The two lowest ³D levels of Li⁺, with all forces screened at κ = 0.08

Two electrons move in continuous space around a fixed nucleus of charge 3. In atomic units,
H = p₁²/2 + p₂²/2 − 3exp(−0.08r₁)/r₁ − 3exp(−0.08r₂)/r₂ + exp(−0.08r₁₂)/r₁₂.
The ³D sector has L = 2, even parity and antisymmetry in the positions of 1 and 2. Its continuum starts at E∞, the screened 1s energy of Li²⁺. Enclose its lowest levels E₁ ≤ E₂, relative to the binding energies Bₖ = E∞ − Eₖ, taking the bound on E₃ from a homotopy.

Bounds and the final ranges are rounded outwards (lower ends down, upper ends up), but Ritz values along the path to the nearest. Gaps, shortfalls and margins come from the printed numbers, unless stated otherwise.

The start. Dropping exp(−0.08r₁₂)/r₁₂ leaves H(0), two electrons in −3exp(−0.08r)/r. Counting nodes in interval arithmetic gives −4.264717646 ≤ E∞ ≤ −4.264717645. Every other orbital lies above −0.91, and twice that exceeds E∞, so below E∞ one electron stays in 1s. Screening raises a level by between 0 and 0.24:
orbital | Coulomb | screened ≥ | Coulomb + 0.24
3d | −0.50000 | −0.29076 | −0.26000
4d | −0.28125 | −0.09835 | −0.04125
5d | −0.18000 | −0.02647 | 0.06000
6d | −0.12500 | −0.00228 | 0.11500
There is no 7d level below −0.0006.
Adding E∞, the lowest ³D levels of H(0) are at least −4.55548 (1s3d), −4.36307 (1s4d), −4.29119 (1s5d), −4.26700 (1s6d) and −4.26532 (all the rest).

The homotopy. H(t) = H(0) + t exp(−0.08r₁₂)/r₁₂ increases with t, so a lower bound on a level holds for all later t. Each step picks a t at which level j is still under the known bound ρ on level j + 1, and bounds level j by Temple's inequality, Eⱼ ≥ ⟨H⟩ − σ²/(ρ − ⟨H⟩), for a function of 129 terms with variance σ². It starts from H(0)'s level 5, and rounds each bound down:
t | known | ⟨H(t)⟩ | σ² | new
0.125 | E₅ ≥ −4.26532 | −4.265672 | 1.17e-7 | E₄ ≥ −4.26601
0.79 | E₄ ≥ −4.26601 | −4.267177 | 1.63e-6 | E₃ ≥ −4.26858
So the index falls from 5 to 3, and that level's Ritz value at t = 1 is −4.26473.

The lowest Ritz values along the path, in the homotopy's space of 129 terms, with – for those above E∞:
t | E₁ | E₂ | E₃ | E₄
0 | −4.55542 | −4.36305 | −4.29118 | −4.26700
0.25 | −4.49555 | −4.33756 | −4.28109 | −4.26476
0.5 | −4.44248 | −4.31584 | −4.27331 | –
0.75 | −4.39624 | −4.29788 | −4.26785 | –
1 | −4.35686 | −4.28369 | −4.26473 | –

Temple and Lehmann. Take the bound on E₃ as ρ = −4.26858. No level lies between E₂ and ρ, so (H − E₂)(H + 4.26858) ≥ 0. Any ψ with ⟨H⟩ < −4.26858 and variance σ² then gives E₂ ≥ ⟨H⟩ − σ²/(−4.26858 − ⟨H⟩). Temple's bound uses the second Rayleigh–Ritz function, and Lehmann's the function that maximizes the right-hand side, among
ψ = [w₂²P(Ω) + w₁w₂P(Ω − 2) + w₁²P(Ω − 4)] exp(−3r₁ − 0.5r₂) + [w₂²P(Ω − 2) + w₁w₂P(Ω − 3)] exp(−3r₁ − 3r₂) − (1 ↔ 2),
where wⱼ = xⱼ + iyⱼ, and each P(n) is any polynomial of degree n in r₁, r₂, r₁₂ (absent for n < 0). The table gives the Ritz upper bound, that function's variance, the two lower bounds, and the gap from Lehmann to Ritz.
Ω | terms | Ritz | σ² | Temple | Lehmann | gap/B₂ | seconds
1 | 4 | −4.27952 | 6.83e-4 | −4.342 | −4.338 | 3.1 | 0.08
2 | 12 | −4.28232 | 4.31e-4 | −4.314 | −4.303 | 1.1 | 0.2
3 | 28 | −4.28348 | 1.53e-4 | −4.294 | −4.2887 | 0.28 | 0.4
4 | 57 | −4.28365 | 4.43e-5 | −4.2866 | −4.2848 | 0.061 | 0.9
5 | 103 | −4.28368 | 8.95e-6 | −4.28428 | −4.28384 | 0.0084 | 2
6 | 171 | −4.2836914 | 1.39e-6 | −4.283784 | −4.283708 | 8.8e-4 | 5
Interval arithmetic certifies −4.283708 ≤ E₂ ≤ −4.2836914, and the upper bound gives the scale B₂ ≈ 0.01897.

A certificate of 9 terms:
ψ = (1 − 0.19r₂ + 0.019r₁₂ + 0.012r₂² − 0.000025r₁r₂ − 0.002r₁₂² − 0.0012r₂³ + 0.000063r₁₂³) w₂² exp(−3r₁ − 0.5r₂) + (0.53r₁₂) w₂² exp(−3r₁ − 3r₂) − (1 ↔ 2)
has ⟨H⟩ ≈ −4.28354 and σ² ≈ 1.20e-4. Subtracting 1.20e-4/0.01496 gives E₂ ≥ −4.2916, which is 0.42 B₂ short of the upper bound. Refitting without each term in turn, with unrounded coefficients, multiplies the shortfall by 4.8, 2.3, 1.5, 1.2, 1.0, 1.3, 1.8, 1.2, 1.2.

Where the slack in E₂ is. By quadrature, each range of the larger distance holds these shares of the Ritz function's probability and variance:
max(r₁, r₂) | probability at Ω = 5 | σ² at Ω = 2 | σ² at Ω = 5
below 0.2 | < 0.1% | 0.1% | 1.7%
0.2 to 1 | < 0.1% | 28.0% | 54.3%
1 to 10 | 21.0% | 58.1% | 34.2%
10 to 30 | 78.8% | 13.8% | 8.5%
above 30 | 0.2% | < 0.1% | 1.3%

Level 1. The lower bound on E₂, rounded down, now serves as ρ = −4.2838, with
ψ = [w₂²P(Ω) + w₁w₂P(Ω − 2) + w₁²P(Ω − 4)] exp(−3r₁ − 0.87r₂) + [w₂²P(Ω − 2) + w₁w₂P(Ω − 3)] exp(−3r₁ − 3r₂) − (1 ↔ 2).
Ω | terms | Ritz | σ² | Temple | Lehmann | gap/B₁ | seconds
0 | 1 | −4.329 | 0.00944 | −4.54 | −4.54 | 2.3 | 0.03
1 | 4 | −4.3529 | 0.00183 | −4.380 | −4.371 | 0.20 | 0.05
2 | 12 | −4.3563 | 5.45e-4 | −4.3639 | −4.3591 | 0.030 | 0.2
3 | 28 | −4.35680 | 9.15e-5 | −4.3581 | −4.35720 | 0.0043 | 0.4
4 | 57 | −4.356853 | 1.27e-5 | −4.35703 | −4.356901 | 5.2e-4 | 1
5 | 103 | −4.3568572 | 1.22e-6 | −4.356874 | −4.3568617 | 4.9e-5 | 2
6 | 171 | −4.35685755 | 1.11e-7 | −4.3568591 | −4.35685795 | 4.3e-6 | 5
So −4.35685795 ≤ E₁ ≤ −4.35685755, and the upper bound gives the scale B₁ ≈ 0.09214.

A certificate of 8 terms:
ψ = (1 + 0.31r₂ + 0.021r₁₂ − 0.037r₁r₂ + 0.036r₁r₁₂ + 0.0071r₂³ + 0.00011r₁r₂²) w₂² exp(−3r₁ − 0.87r₂) + (0.67r₁₂) w₂² exp(−3r₁ − 3r₂) − (1 ↔ 2)
has ⟨H⟩ ≈ −4.35664 and σ² ≈ 1.52e-4. Subtracting 1.52e-4/0.07284 gives E₁ ≥ −4.3588, which is 0.021 B₁ short of the upper bound. Refitted without each term in turn, the shortfall grows by factors of 11, 5.2, 1.7, 1.9, 2.0, 3.5, 1.0, 1.7.

Uncertified moments of three trial functions for E₁, where a cusp is the mean logarithmic slope of ψ at contact:
function | Ritz, Ω = 2 | Lehmann, Ω = 2 | Ritz, Ω = 6
⟨r₁⟩ = ⟨r₂⟩ | 2.988 | 2.882 | 3.071
⟨r₁₂⟩ | 5.502 | 5.291 | 5.666
⟨1/r₁₂⟩ | 0.2120 | 0.2192 | 0.2084
cusp in r₁ (Kato's value: −3) | −2.999 | −3.000 | −3.000

What the starting level buys:
start at t = 0 | steps in t | E₃ ≥ | margin over E₂'s upper bound, in B₂
E₃ ≥ −4.29119 | none | −4.29119 | too low
E₄ ≥ −4.267 | 0.72 | −4.26973 | 0.74
E₅ ≥ −4.26532 | 0.125, 0.79 | −4.26858 | 0.80

What follows. One unit of energy is about 27.211 eV, and the approximate values come from the lower ends. The last 2 columns show how far each lower bound falls short of the best upper one, divided by that level's scale.
k | Bₖ | ≈ Bₖ in eV | H(0) | Lehmann
1 | 0.09213990 to 0.09214031 | 2.51 | 2.2 | 4.3e-6
2 | 0.0189737 to 0.0189904 | 0.516 | 4.2 | 8.8e-4
The third ³D level is bound by at most 0.0039.